Josephson array at offset charge 1/2 on the plane of coupled ladders: moment bootstrap

On the infinite plane of coupled ladders (a square lattice whose horizontal bonds are, column by column, rungs and links), each site has a phase θ and an integer charge n = −i∂/∂θ. A site has 2 leg bonds, 1 rung bond and 1 link bond. With ν = n − 1/2 and θ_ij = θ_i − θ_j,
H = ½ Σ ν_i² + (1/6) Σ_⟨ij⟩ ν_i ν_j − 0.05 Σ_leg cos θ_ij − 0.1 Σ_rung cos θ_ij − 0.025 Σ_link cos θ_ij.
Bound the ground-state energy per site, e.

Bounds and proved ranges are rounded outwards (lower ends down, upper ends up). Gaps come from the rounded bounds.

A first lower bound is an uncertainty relation. Let C + iS = 0.05 Σ_leg exp i(θ − θ_j) + 0.1 exp i(θ − θ_rung) + 0.025 exp i(θ − θ_link) around a site, so that C² + S² ≤ 0.050625. For A = ν − i(2)S, A†A ≥ 0 reads ν² ≥ 2C − 4S². Using 2ν_i ν_j ≥ −ν_i² − ν_j², a site's energy is at least (1/6)ν² − ½C ≥ (2/3)C² − (1/6)C − 0.03375, so e ≥ −53/1200. Using instead ν² ≥ 1/4 and C ≤ 0.225 gives −17/240.

Trial states give the upper bounds 0.0417 from a mean-field product with ⟨n⟩ = 0.00 to 1.00 and |⟨exp iθ⟩| = 0.00; 0.0372 from a product of clusters of 4 sites.

The bootstrap works with the moments of a large periodic lattice's ground state, which stays a ground state when averaged over the space group, complex conjugation, the global phase and (θ, ν) → (−θ, −ν). Let 1 be a neighbour of site 0 across a leg bond, 2 be a neighbour across a rung bond and 3 be a neighbour across a link bond, and average over the choices. Products are Weyl-ordered. Then
e = ½⟨ν²⟩ + (1/6)⟨ν₀ν₁⟩ + (1/12)⟨ν₀ν₂⟩ + (1/12)⟨ν₀ν₃⟩ − 0.05⟨cos(θ₀ − θ₁)⟩ − 0.05⟨cos(θ₀ − θ₂)⟩ − 0.0125⟨cos(θ₀ − θ₃)⟩.
Minimizing this under constraints that the ground state obeys gives a lower bound. For any operators O, the matrix ⟨O†O′⟩ is positive (positivity), and ⟨[H, O]⟩ = 0 (stationarity). As no O can lower the energy, the matrix G(O, O′) = ½⟨O†[H, O′] + O′†[H, O]⟩ is positive too (stability). For example,
G(ν, ν) = 0.05⟨cos(θ₀ − θ₁)⟩ + 0.05⟨cos(θ₀ − θ₂)⟩ + 0.0125⟨cos(θ₀ − θ₃)⟩
G(exp(iθ), exp(iθ)) = 1/2

The first rung is positivity for the operators 1, ν₀, and ν_j and exp ±iθ_0j for the 4 neighbours j of site 0. Later rungs add stationarity and stability, which grow with the moments in use, and these groups of operators (not counting any that the first rung has):
phases (25 operators): exp iθ within three steps
far (32 operators): ν and exp iθ_ij on bonds with an end within one step
two-step (28 operators): exp iθ_ik for two-step paths ijk that contain site 0
doubles (44 operators): exp 2iθ_ij on bonds at site 0, and exp ±i(θ_ji + θ_jk) for paths ijk that contain site 0
kicks (26 operators): exp iθ_i times 1, ν_i, ν_j or exp iθ_ij on the same bonds
currents (16 operators): ν_i exp ±iθ_ij there
integers: ⟨O†N(N − 1)O′⟩ is positive for phase factors O, as N = n₀ or n₀ + n_j is a whole number
Each dual certificate is checked in interval arithmetic. Its residual is controlled by a priori bounds from ⟨ν²⟩ ≤ 2.0, which holds because e is at most the energy of n = 0.

Each row keeps the earlier constraints. Where there was a choice, the first column shows the gap that each candidate would leave, and the best was taken. Gaps to 0.0372 are relative to the best trial state's gain over the state n = 0, which is 5/24 − 0.0372 ≈ 0.1711.
gap if added | added | moments | largest matrix | e ≥ | gap | seconds (other candidates excluded)
– | first rung | 22 | 14 | −0.0177 | 32% | 0.02
phases 32%, far 31%, two-step 29%, doubles 28%, kicks 26%, currents 26%, integers 14%, stationarity 32%, stability 32% | integers | 124 | 14 | 0.0134 | 14% | 0.03
phases 14%, far 12%, two-step 12%, doubles 8.8%, kicks 8.7%, currents 10%, stationarity 14%, stability 14% | kicks | 156 | 26 | 0.0223 | 8.7% | 0.08
phases 7.9%, far 6.9%, two-step 7.8%, doubles 8.7%, currents 8.7%, stationarity 8.6%, stability 8.7% | far | 229 | 46 | 0.0254 | 6.9% | 0.07
phases 6.1%, two-step 6.1%, doubles 6.7%, currents 6.3%, stationarity 6.9%, stability 6.9% | two-step | 605 | 74 | 0.0268 | 6.1% | 0.4
phases 5.8%, doubles 4.9%, currents 5.3%, stationarity 6.0%, stability 6.1% | doubles | 1085 | 118 | 0.0289 | 4.9% | 1
phases 4.8%, currents 4.0%, stationarity 4.9%, stability 4.9% | currents | 1111 | 134 | 0.0304 | 4.0% | 2
phases 4.0%, stationarity 4.0%, stability 4.0% | stationarity | 1111 | 134 | 0.0304 | 4.0% | 2
phases 4.0%, stability 4.0% | phases | 1145 | 134 | 0.0304 | 4.0% | 2
– | stability | 2977 | 134 | 0.0305 | 3.9% | 28
The last rung has 172 stationarity equations. Its gap is 25% without integers, 5.7% without far, 4.7% without doubles, 4.7% without currents, 4.4% without two-step, 4.0% without stationarity, 4.0% without phases, 4.0% without kicks and 4.0% without stability.

Some optimal moments of the first and last rungs follow. They are uncertified, and quantities at an optimum use their unrounded values. Extremizing a moment on the last rung, with the energy held below the best trial state's, proves a range for it. A dash marks a first-rung moment that isn't in e, or a range that wasn't calculated.
moment | first rung | last rung | proved range
⟨ν²⟩ | 0.036 | 0.250 | 0.249 to 0.291
⟨cos(θ₀ − θ₁)⟩ | 0.28 | 0.19 | −0.01 to 0.37
⟨cos(θ₀ − θ₂)⟩ | 0.30 | 0.28 | 0.02 to 0.45
⟨cos(θ₀ − θ₃)⟩ | 0.272 | 0.129 | –
⟨ν₀ν₁⟩ | −0.008 | −0.206 | –
⟨cos(2θ₀ − 2θ₁)⟩ | – | −0.019 | –
In all, 0.0305 ≤ e ≤ 0.0372.

With integers, kicks, far, two-step and doubles added, at other Josephson couplings:
factor | e ≥ | trial state's e | ⟨ν²⟩
1/4 | 0.04102 | 0.04139 | 0.2499 to 0.2522
1/2 | 0.0389 | 0.0406 | 0.2499 to 0.2599
2 | −0.011 | 0.024 | 0.24 to 0.47
4 | −0.122 | −0.070 | 0.24 to 0.68